Raising a lower bound a few operators at a time: the π electrons of sulfine with its C–S–O angle at 145°

Sulfine (CH₂OS, SMILES C=S=O), with its C–S–O angle set to 145°. Bond lengths in Å: C–S 1.63; S–O 1.46. We keep 4 electrons in 3 localized RHF/6-31G orbitals, and freeze the other 28. Filled in the mean field: 1 = p(O), 2 = π(C–S). Empty: 3 = π*(C–S–O).

Let a_p and b_p remove an up and a down electron from orbital p, and E_pq = a_p†a_q + b_p†b_q. Then H = Σ h_pq E_pq + ½ Σ (pq|rs) (E_pq E_rs − δ_qr E_ps) is defined by these rounded integrals, with h_pq = h_qp and (pq|rs) = (qp|rs) = (rs|pq). Any others are set to zero. That can drop small repulsion integrals, apart from their mean field, which we add to h. With that and the rounding, this H is only a model of the active space. Energies are in millihartree.
h11 = −1638, h22 = −1380, h33 = −1164, h12 = −131, h13 = −92, h23 = 106
(11|11) = 647, (11|22) = 256, (11|33) = 324, (22|22) = 404, (22|33) = 392, (33|33) = 410
(12|12) = 18, (13|13) = 83, (23|23) = 116
(11|12) = 32, (11|13) = 153, (11|23) = −49, (22|12) = −4, (22|13) = −52, (22|23) = 6, (33|12) = −7, (33|13) = −26, (33|23) = 24
(12|13) = 13, (12|23) = −43, (13|23) = −26

E₀ is the lowest energy of this finite-basis H for 4 electrons with total spin 0. ⟨H⟩ is linear in the moments γ_pq = ⟨E_pq⟩ and Γ(pq|rs) = ⟨E_pq E_rs⟩ − δ_qr γ_ps, the spin-free one- and two-electron reduced density matrices (RDMs). As H is real, we can take the state to be real, with γ_pq = γ_qp and Γ(pq|rs) = Γ(rs|pq) = Γ(qp|sr). Minimizing ⟨H⟩ over all values of the moments that meet a chosen set of necessary conditions is a semidefinite program, and gives a lower bound (the variational 2-RDM method, or bootstrap).

Our operators are the excitations E_pq, the triplet excitations M_pq = √6 b_p†a_q, the singlet pairs S_pq = b_q a_p + b_p a_q, the triplet pairs T_pq = √6 a_q a_p, the hole pairs S† and T†, and c_p = √2 a_p and c†. The square roots only clear fractions. Averaging a state over all directions of its spin leaves γ and Γ unchanged, so we always do so, for trial states too. Then γ and Γ determine the averages of our operators' products. Normal ordering gives
⟨E_pq†E_rs⟩ = δ_pr γ_qs + Γ(qp|rs)
⟨M_pq†M_rs⟩ = 3δ_pr γ_qs − Γ(qp|rs) − 2Γ(qs|rp)
⟨S_pq†S_rs⟩ = Γ(pr|qs) + Γ(ps|qr)
For holes, add 2δ_pq w_rs + 2δ_rs w_pq − δ_ps w_rq − δ_rq w_ps to each Γ(pq|rs), where w = δ − γ.

The N-representability conditions that we impose are:
- Sum rules, two for the number of electrons and one for the total spin: R = Σ γ_pp − 4, R_pq = Σ_r Γ(pq|rr) − 3γ_pq and V_pq = Σ_r Γ(pr|rq) are zero.
- Box bounds: 0 ≤ γ_pp ≤ 2, 0 ≤ Γ(pp|qq) ≤ 4, and any other γ is within ±1 and Γ within ±2.
- ⟨A†A⟩ ≥ 0 for each single operator A above.
- The square O†O has ⟨O†O⟩ ≥ 0 for every real combination O of the operators in a chosen basis, so that their moment matrix ⟨A†B⟩ is positive semidefinite. It has a block for each type of operator, and the constant 1 counts as type E. Complete blocks give the P (S, T), Q (S†, T†) and G (E, M) conditions. With only two holes, Q alone would already be exact.

This H is small enough to diagonalize, so we do that first. To make a trial state, we take the main kets of the exact lowest state, and optimize and round their amplitudes. This trial state, which we don't normalize, gives an upper bound. In its kets, pq creates the singlet pair a_p†b_q† + a_q†b_p†, and pp creates a_p†b_p†.
ψ = 200|11 22⟩ − 41|11 33⟩ − 21|22 33⟩ − 20|12 33⟩ − 7|13 22⟩
Its energy is U ≈ −4034.896, and its correlation energy, counted from its first ket, is 38. The orbitals hold 1.96, 1.90 and 0.14 electrons. By the gap we mean U minus the lower bound, and by a gain or loss a rise or fall of the lower bound. We also solve with complete blocks beforehand, and use that bound and E₀ to judge our progress and decide when to stop.

We start with an empty basis. The bound is then −6392.

At each step we look for single operators or small groups that would rule out the current minimizer, and shortlist them, mainly by cheap estimates that use ψ. We try each candidate by solving again, and keep the one that raises the bound most per operator. Those that we show or work through are picked afterwards: the winner, and a sample that favours large gains and violations. Choices are made before rounding, and ties or very near ties are broken arbitrarily. Gains, losses and computed bounds follow from the rounded gaps, so a very small gain or loss shows as zero. Moments, matrix entries, weights and other diagnostics are each rounded from unrounded values, so they can disagree in the last digits, or show as zero when small. Numbers are computed in floating point unless they are called proved. Proved bounds are rounded outwards, and the windows between them come from the printed numbers, as do percentages. By the minimizer we mean the optimal moments, taken near their analytic centre if they aren't unique.

The dual solution is a certificate: it writes ⟨H⟩ as the bound plus nonnegative terms, such as weighted squares. A term's slack is its value in ψ, so the slacks add up to the gap and show where the bound, or ψ, falls short. In a tight certificate, an operator's square can therefore have a large weight only if the operator nearly annihilates ψ. A certificate's split into squares isn't unique, so squares that we quote in different places can come from different splits.

Step 1. The gap is 2357. We try 22 candidates, and show 10.
Terms with most slack, taking at most one from each block: 331(2 + Γ(11|13)) has 640; 165(2 − Γ(13|22)) has 350; 101(2 − Γ(12|33)) has 191.
(a) The minimizer has Γ(11|13) = −2 (−0.07 in ψ; coefficient 306 in ⟨H⟩, counting every term with this moment), γ13 = 0.67 (−0.06 in ψ; coefficient −184 in ⟨H⟩), γ11 = 2, γ33 = 0, Γ(11|11) = 2, Γ(11|33) = 0 and Γ(13|31) = 0. For O = M11 − M13,
⟨O†O⟩ = [3γ11 − 3Γ(11|11)] + [3γ33 − 2Γ(11|33) − Γ(13|31)] − 2[3γ13 − 3Γ(11|13)] = 0.00 + 0.00 − 16.02 = −16.02, against 0.1 in ψ.
Adding M11 and M13 would constrain Γ(11|13), whose box-bound term has slack 640. They gain 770.
(b) The minimizer has Γ(12|22) = 2 (0.02 in ψ; coefficient −8 in ⟨H⟩), γ22 = 2, Γ(11|22) = 4, Γ(12|21) = −2 and Γ(22|22) = 2. For O = M12 + M22,
⟨O†O⟩ = [3γ22 − 2Γ(11|22) − Γ(12|21)] + [3γ22 − 3Γ(22|22)] − 6Γ(12|22) = 0.00 + 0.00 − 12.00 = −12.00, against less than 0.1 in ψ.
Adding M12 and M22 would constrain Γ(12|22), whose box-bound term has slack 86. They gain 86.
Gains from other candidates: E12, E23 and E33 → 446; E21 and E33 → 202; M11, M12 and M13 → 1109; M12, M13 and M21 → 254; S11 and S13 → 567; S11† and S13† → 770; S11†, S22† and S33† → 406; S12† and S13† → 166.
We keep M11 and M13. Since M13 puts an electron into the nearly full p(O), it nearly annihilates ψ, and its square averages to only 0.12 there. The new certificate has M13 in the square of M13 − 0.93 M11, with weight 66.

Step 2. The gap is 1587. We try 22 candidates, and show 12.
(a) The minimizer has Γ(11|12) = −2 (0.04 in ψ; coefficient 64 in ⟨H⟩), γ11 = 2, γ12 = 0.67, γ22 = 2, Γ(11|11) = 2, Γ(11|22) = 4 and Γ(12|21) = −2. For O = M11 − M12,
⟨O†O⟩ = [3γ11 − 3Γ(11|11)] + [3γ22 − 2Γ(11|22) − Γ(12|21)] − 2[3γ12 − 3Γ(11|12)] = 0.00 + 0.00 − 16.02 = −16.02, against less than 0.1 in ψ.
Adding M12 would constrain Γ(12|31), Γ(11|12) and Γ(11|23), whose box-bound terms have slack 113 + 58 + 55 = 226. It gains 339.
(b) The minimizer has Γ(12|12) = −2 (0.04 in ψ; coefficient 18 in ⟨H⟩), Γ(12|32) = 2 (−0.01 in ψ; coefficient −86 in ⟨H⟩), Γ(12|23) = 2 (0.06 in ψ; coefficient −86 in ⟨H⟩), γ13 = 0, γ33 = 0 and Γ(23|32) = 0. For O = E12 + E21 − E23,
⟨O†O⟩ = [γ22 + Γ(12|21)] + [γ11 + Γ(12|21)] + [γ33 + Γ(23|32)] + 2Γ(12|12) − 2Γ(12|32) − 2[γ13 + Γ(12|23)] = 0.00 + 0.00 + 0.00 − 4.00 − 4.00 − 4.00 = −12.00, against 0.4 in ψ.
Adding E12, E21 and E23 would constrain Γ(12|32), Γ(12|23) and Γ(12|12), whose box-bound terms have slack 173 + 169 + 37 = 379. They gain 413.
(c) The minimizer has Γ(23|33) = −2 (−0.01 in ψ; coefficient 48 in ⟨H⟩), Γ(13|23) = 2 (0.19 in ψ; coefficient −52 in ⟨H⟩), Γ(13|22) = 2 (−0.12 in ψ; coefficient −104 in ⟨H⟩), Γ(22|33) = 0 and Γ(33|33) = 0. For O = S23 + S33 − 0.9 S12,
⟨O†O⟩ = [Γ(22|33) + Γ(23|32)] + 2Γ(33|33) + 0.81[Γ(11|22) + Γ(12|21)] + 4Γ(23|33) − 1.8[Γ(12|23) + Γ(13|22)] − 3.6Γ(13|23) = 0.00 + 0.00 + 1.62 − 8.00 − 7.20 − 7.20 = −20.78, against 1.3 in ψ.
Adding S12, S23 and S33 would constrain Γ(12|23), Γ(13|23), Γ(13|22) and Γ(23|33), whose box-bound terms have slack 169 + 94 + 92 + 72 = 427. They gain 359.
Gains from other candidates: E12, E23 and E33 → 365; E12 and E33 → 149; M12, M22 and M32 → 750; M21 → 153; M23 → 321; M23 and M33 → 531; M31 → 159; M33 → 276; S12† and S23† → 276.
We keep M12, which moves an electron from π(C–S) to p(O) and flips its spin. Since M12 puts an electron into the nearly full p(O), it nearly annihilates ψ, and its square averages to only 0.068 there. The new certificate has M12 in the square of M12 + M13 − 0.85 M11, with weight 14, and its cross terms with M12 supply −56 of the coefficient −98 of Γ(11|23) in ⟨H⟩.

Step 3. The gap is 1248. We try 22 candidates, and show 10.
Terms with most slack: 116(2 + Γ(23|23)) has 188; 86(2 − Γ(12|32)) has 173; 87(2 − Γ(12|23)) has 170.
(a) The minimizer has Γ(12|23) = 2 (0.06 in ψ; coefficient −86 in ⟨H⟩) and Γ(22|23) = 1 (−0.01 in ψ; coefficient 12 in ⟨H⟩). For A = M22, B = M13 and C = M23,
⟨A†A⟩ = 3γ22 − 3Γ(22|22) = 0
⟨A†B⟩ = −2Γ(12|23) − Γ(13|22) = −6, ⟨B†B⟩ = 3γ33 − 2Γ(11|33) − Γ(13|31) = 0
⟨A†C⟩ = 3γ23 − 3Γ(22|23) = −6, ⟨B†C⟩ = −2Γ(12|33) − Γ(13|32) = −3, ⟨C†C⟩ = 3γ33 − 2Γ(22|33) − Γ(23|32) = 0
So O = A + 0.8B + 0.8C has ⟨O†O⟩ = −23, against 0.1 in ψ.
Adding M22 and M23 would constrain Γ(12|32), Γ(12|23), Γ(12|33) and Γ(13|22), whose box-bound terms have slack 173 + 170 + 109 + 92 = 544. They gain 694, and separately they gain 276 and 230.
(b) The minimizer has Γ(13|22) = 2 (−0.12 in ψ; coefficient −104 in ⟨H⟩) and Γ(12|23) = 2 (0.06 in ψ; coefficient −86 in ⟨H⟩). For A = S12† and B = S23†,
⟨A†A⟩ = 2 − γ11 − γ22 + Γ(11|22) + Γ(12|21) = 0
⟨A†B⟩ = −γ13 + Γ(12|23) + Γ(13|22) = 4, ⟨B†B⟩ = 2 − γ22 − γ33 + Γ(22|33) + Γ(23|32) = 0
So O = A − B has ⟨O†O⟩ = −8.0, against 0.04 in ψ.
Adding S12† and S23† would constrain Γ(12|23) and Γ(13|22), whose box-bound terms have slack 170 + 92 = 262. They gain 276.
(c) The minimizer has Γ(12|32) = 2 (−0.01 in ψ; coefficient −86 in ⟨H⟩), γ22 = 2, γ33 = 0, Γ(11|22) = 4, Γ(12|21) = −2, Γ(22|33) = 0 and Γ(23|32) = 0. For O = M12 + M23,
⟨O†O⟩ = [3γ22 − 2Γ(11|22) − Γ(12|21)] + [3γ33 − 2Γ(22|33) − Γ(23|32)] − 6Γ(12|32) = 0.00 + 0.00 − 12.00 = −12.00, against 0.4 in ψ.
Adding M23 would constrain Γ(12|32) and Γ(12|33), whose box-bound terms have slack 173 + 109 = 282. It gains 230.
Gains from other candidates: M21 → 146; M22 → 276; M32 → 231; M33 → 276; S12 and S23 → 195; S12, S23 and S33 → 353; S12†, S22† and S23† → 406.
We keep M22 and M23. The operator M23 + 1.6 M13 puts an electron into the combination of orbitals φ2 + 1.6φ1 (where φ_p is orbital p), which already holds 1.99 electrons. So its square averages to only 0.037 in ψ, against 0.29 for M23 alone. The new certificate has M23 in the square of M13 − 0.54 M11 + 0.49 M12 + 0.31 M23 + …, with weight 94, and its cross terms with M23 supply all of the coefficient −86 of Γ(12|32) in ⟨H⟩.

Step 4. The gap is 554. We try 22 candidates, and show 10.
Terms with most slack: 116(2 + Γ(23|23)) has 188; 83(2 + Γ(13|13)) has 150; 52(2 − Γ(13|23)) has 94.
(a) The minimizer has Γ(12|13) = −2 (0.00 in ψ; coefficient 26 in ⟨H⟩) and Γ(13|13) = −2 (−0.20 in ψ; coefficient 83 in ⟨H⟩). For A = M12, B = M13 and C = M31,
⟨A†A⟩ = 3γ22 − 2Γ(11|22) − Γ(12|21) = 0
⟨A†B⟩ = 3γ23 − 2Γ(11|23) − Γ(12|31) = 0, ⟨B†B⟩ = 3γ33 − 2Γ(11|33) − Γ(13|31) = 0
⟨A†C⟩ = −3Γ(12|13) = 6, ⟨B†C⟩ = −3Γ(13|13) = 6, ⟨C†C⟩ = 3γ11 − 2Γ(11|33) − Γ(13|31) = 6
So O = A + B − C has ⟨O†O⟩ = −18, against 4.6 in ψ.
Adding M31 would constrain Γ(13|13), Γ(13|23) and Γ(12|13), whose box-bound terms have slack 150 + 94 + 52 = 296. It gains 251.
(b) The minimizer has Γ(13|23) = 2 (0.19 in ψ; coefficient −52 in ⟨H⟩), Γ(11|22) = 4, Γ(12|21) = −2 and Γ(33|33) = 0. For O = S33 − 0.8 S12,
⟨O†O⟩ = 2Γ(33|33) + 0.64[Γ(11|22) + Γ(12|21)] − 3.2Γ(13|23) = 0.00 + 1.28 − 6.40 = −5.12, against 0.89 in ψ.
Adding S12 and S33 would constrain Γ(13|23), whose box-bound term has slack 94. They gain 52.
(c) The minimizer has Γ(12|12) = −2 (0.04 in ψ; coefficient 18 in ⟨H⟩), γ11 = 2 and γ22 = 2. For O = M12 − M21,
⟨O†O⟩ = [3γ22 − 2Γ(11|22) − Γ(12|21)] + [3γ11 − 2Γ(11|22) − Γ(12|21)] + 6Γ(12|12) = 0.00 + 0.00 − 12.00 = −12.00, against 0.5 in ψ.
Adding M21 would constrain Γ(12|13) and Γ(12|12), whose box-bound terms have slack 52 + 37 = 89. It gains 88.
Gains from other candidates: E23 and E32 → 161; M32 → 249; S11, S12 and S33 → 194; S11, S22 and S33 → 260; S22 and S33 → 123; S11†, S22† and S33† → 394; S11† and S23† → 52.
We keep M31, which moves an electron from p(O) to π*(C–S–O) and flips its spin.

In tables, O combines the new operators, and perhaps some already in the basis, so that its square has a negative average at the minimizer.

Step 5. The gap is 303. We try 22 candidates, and show 8.
Terms with most slack: 116(2 + Γ(23|23)) has 188; the square of M31 + 0.91 M23 − 0.72 M13 − 0.09 M12 + … with weight 11 has 49.
The off-diagonal moments that lower the minimizer's energy most, relative to ψ, are γ23 = −1 (−0.01 in ψ; coefficient 212 in ⟨H⟩), Γ(23|23) = −2 (−0.38 in ψ; coefficient 116 in ⟨H⟩), Γ(11|13) = −0.45 (−0.07 in ψ; coefficient 306 in ⟨H⟩) and Γ(13|22) = 0.48 (−0.12 in ψ; coefficient −104 in ⟨H⟩).
add | O | ⟨O†O⟩ | in ψ | gain
E11, E23, E32 | E23 + 0.9 E32 + 0.7 E11 | −6.1 | 2.8 | 153
E23, E32 | E23 + 0.9 E32 | −2.3 | 0.92 | 151
M21 | M12 − M21 | −12 | 0.5 | 78
M32 | M23 − 0.9 M32 | −6.9 | 2.8 | 196
S22, S33 | S22 + S33 | −3.9 | 2.5 | 112
S11†, S22† | S11† + S22† | −7.9 | 0.36 | 36
S11†, S33† | S11† + 0.5 S33† | −0.65 | 0.58 | 19
S22†, S33† | S22† + 0.8 S33† | −5.1 | 1.3 | 218
We keep M32, which moves an electron from π(C–S) to π*(C–S–O) and flips its spin. The new certificate has M32 in the square of M23 − 0.59 M32 − 0.38 M12 − 0.29 M11 + …, with weight 33, and its cross terms with M32 supply all of the coefficient 116 of Γ(23|23) in ⟨H⟩.

Step 6. The gap is 106.5. We try 18 candidates, and show 9.
add | O | ⟨O†O⟩ | in ψ | gain
E12, E21 | E12 + E21 | −2.5 | 0.26 | 22.3
M21 | M12 − M21 | −12 | 0.5 | 91.4
S11, S13, S22 | S11 + 0.9 S22 + 0.4 S13 | −3.3 | 7.0 | 22.8
S11, S22, S33 | S11 + S22 + 0.6 S33 | −5.3 | 6.5 | 30.0
S11†, S13† | S11† + 0.9 S13† | −1.3 | 0.02 | 62.7
S11†, S22† | S11† + S22† | −8.0 | 0.36 | 36.0
S11†, S22†, S33† | S11† + S22† + 0.3 S33† | −9.2 | <0.01 | 99.2
S11†, S23† | S11† − S23† | −0.47 | 0.041 | 2.7
S12†, S23† | S23† − 0.6 S12† | −0.51 | 0.013 | 39.5
We keep M21, which moves an electron from p(O) to π(C–S) and flips its spin. The operator M21 + 1.6 M11 puts an electron into the combination of orbitals φ2 + 1.6φ1, which already holds 1.99 electrons. So its square averages to only 0.029 in ψ, against 0.23 for M21 alone. The new certificate has M21 in the square of M23 + 0.84 M21 + 0.68 M11 − 0.07 M12 + …, with weight 52, and its cross terms with M21 supply all of the coefficient 18 of Γ(12|12) in ⟨H⟩.

If a square averages to −v at the minimizer, forcing it up to zero should raise the bound by about kv²/2, where k is its stiffness. A new operator often gains more than that, since it allows other squares too. One extra solve gives the stiffness of every square: 1/k = gᵀ(∇²Φ)⁻¹g, where g is the gradient of that average with respect to the independent moments, and Φ = −μ Σ log det is the interior-point solver's barrier, summed over the blocks and scalar inequalities, at the central path's point with μ = gap/200. These estimates can be a poor guide, so we leave them out at steps where box bounds account for much of the gap, and out of a step's table, or its set of worked examples, if that has an estimate far above the gap.

Step 7. The gap is 15.14. We try 13 candidates, and show 7.
Terms with most slack: the square of M23 + 0.9 M21 + 0.73 M13 − 0.66 M12 + … with weight 26 has 11.1.
add | lowest eigenvector of the enlarged matrix | eigenvalue −v | eigenvector's square in ψ | k | kv²/2 | gain
S11†, S12† | S11† + 0.2 S12† | −0.0071 | 0.028 | 8100 | 0.20 | 0.18
S11†, S13† | 0.7 S11† + 0.7 S13† | −0.15 | 0.010 | 320 | 3.6 | 8.56
S11†, S13†, S33† | 0.9 S11† + 0.5 S13† + 0.1 S33† | −0.21 | 0.018 | 270 | 6.0 | 15.08
S11†, S22†, S33† | 0.7 S11† + 0.6 S22† + 0.3 S33† | −0.32 | 0.041 | 170 | 8.7 | 13.99
S11†, S33† | S11† + 0.2 S33† | −0.15 | 0.035 | 700 | 7.9 | 10.78
S22†, S23† | S23† − 0.3 S22† | −0.015 | 0.012 | 860 | 0.10 | 0.29
S22†, S33† | S22† + 0.3 S33† | −0.11 | 0.023 | 1200 | 7.3 | 8.21
We keep S11† and S33†. To see why S11† and S33† go together, note that S11†|22 33⟩ = S33†|11 22⟩. These kets have amplitudes −21 and 200 in ψ, so they cancel in S11† + 0.1 S33†. Its square averages to 0.00009 in ψ, against 0.041 for S11† alone. The new certificate has S33† in the square of S11† + 0.11 S33†, with weight 157, and its cross terms with S33† supply 69 of the coefficient 83 of Γ(13|13) in ⟨H⟩.

Step 8. The gap is 4.36. We try 4 candidates.
Slack in each block or other part of the certificate, leaving out any that rounds to zero: M 4.34, S† 0.02.
add | eigenvector | −v | in ψ | k | kv²/2 | gain
S12† | S11† − 0.3 S12† + 0.1 S33† | −0.0061 | 0.00003 | 14000 | 0.26 | 0.66
S13† | 0.7 S13† + 0.7 S11† + 0.07 S33† | −0.10 | 0.002 | 490 | 2.5 | 4.30
S22† | 0.7 S22† + 0.7 S11† + 0.2 S33† | −0.16 | 0.003 | 290 | 3.7 | 3.21
S23† | 0.7 S23† − 0.7 S11† − 0.08 S33† | −0.068 | <0.0001 | 1000 | 2.3 | 2.01
We keep S13†, which puts a singlet pair into p(O) and π*(C–S–O). The new certificate has S13† in the square of S13† + 0.86 S11† + 0.06 S33†, with weight 88, and its cross terms with S13† supply all of the coefficient 306 of Γ(11|13) in ⟨H⟩.

With 11 operators added, the bound is −4034.952 and the gap is 0.056. We stop here, because little is left to gain in this way.

Completing every block, which gives all of P, Q and G, would leave a gap of 0.056. Adding the T1 and T2 conditions as well, ⟨O†O + OO†⟩ ≥ 0 for every cubic O, would leave 0.056.

Call an orbital full if it holds over 1.5 electrons in ψ, empty if under 0.5, and otherwise half-full. This is what the bound loses when a whole class of operators is taken out of the basis, leaving aside the constant and any linear operators:
block | takes electrons from | puts them into | operators | loss
M | full | full | 4 | 814
M | empty | full | 2 | 400
M | full | empty | 2 | 309
S† | – | full, full | 1 | 15.08
S† | – | empty, full | 1 | 4.30
S† | – | empty, empty | 1 | 6.52

Every eigenstate is also stationary, with ⟨[H, E_pq]⟩ = 0, which is linear in the same moments.
This is what the most violated of these conditions would have gained at step 3, where the gap was 1248 and our choice gained 694:
condition | value at the minimizer | gain
⟨[H, E12]⟩ = 0 | −944 | 99
⟨[H, E13]⟩ = 0 | −1309 | 346
⟨[H, E23]⟩ = 0 | −117 | 10
Imposing them for all p and q gains 413 at that step, 0.000 with the final basis, and 0.000 with complete blocks.

For a proof in whole numbers, we take the conditions that we chose, and leave out operators or split blocks wherever that loses little. We then search for whole numbers near their sum-of-squares certificate for 400⟨H⟩, by lattice reduction and simulated annealing, having found nothing good enough for 10⟨H⟩, 20⟨H⟩, 40⟨H⟩ or 100⟨H⟩. Each Gram matrix Z below is given by its lower triangle. It is positive semidefinite, since in Gaussian elimination every pivot is positive, and so Σ Z_AB ⟨A†B⟩ ≥ 0.

M22: 53475
M23: 3087 37895
M11: 23955 674 24724
M13: 6661 3682 −4836 12609
M12: 8679 6505 −4039 7437 9121
M21: −9617 3431 −1699 −1733 −1200 3302
M32: −687 −7733 −665 161 −998 −772 1656
M31: −1156 3306 −264 −798 0 554 −753 417
Pivots: 53475, 37717, 13980, 7186, 2078, 1.9, 0.02, 0.010

S11†: 77099
S13†: 30043 35938
S33†: 7103 1893 686
Pivots: 77099, 24231, 0.03

Sum rules: −307740 R + 29484 R11 + 6116 R12 − 20858 R13 + 145672 R22 − 7218 R23 + 90230 R33 + 19890 V11 − 14944 V12 − 7514 V13 + 95553 V22 + 26418 V23 − 9602 V33
Subtract the averages of all these from 400⟨H⟩. For example, these coefficients of 400⟨H⟩ split as follows:
γ12: −104800 = −86454 (M) − 18348 (sum rules) + 2 (remainder)
Γ(11|13): 122400 = 30600 (M) + 120172 (S†) − 28372 (sum rules)
Γ(12|21): 7200 = −108243 (M) + 115443 (sum rules)
Γ(13|13): 33200 = 4788 (M) + 28412 (S†)
Γ(13|22): −41600 = −20742 (M) − 20858 (sum rules)
Γ(23|23): 46400 = 46398 (M) + 2 (remainder)
The remainder is −1613976 − 3γ11 + 2γ12 + 2γ23 + 2Γ(12|13) − 2Γ(12|32) + 2Γ(13|23) + 2Γ(13|32) + 2Γ(23|23), which by the box bounds is at least −1614006.
So E₀ ≥ −1614006/400. The computed bound was −4034.952, so this shorter proof gives up 0.063.

With the trial state, we have proved −4035.015 ≤ E₀ ≤ −4034.895, a window of 0.120, or 0.32% of ψ's correlation energy. Our earlier diagonalization gave E₀ ≈ −4034.951, so the lower bound is off by 0.064 and the upper by 0.056.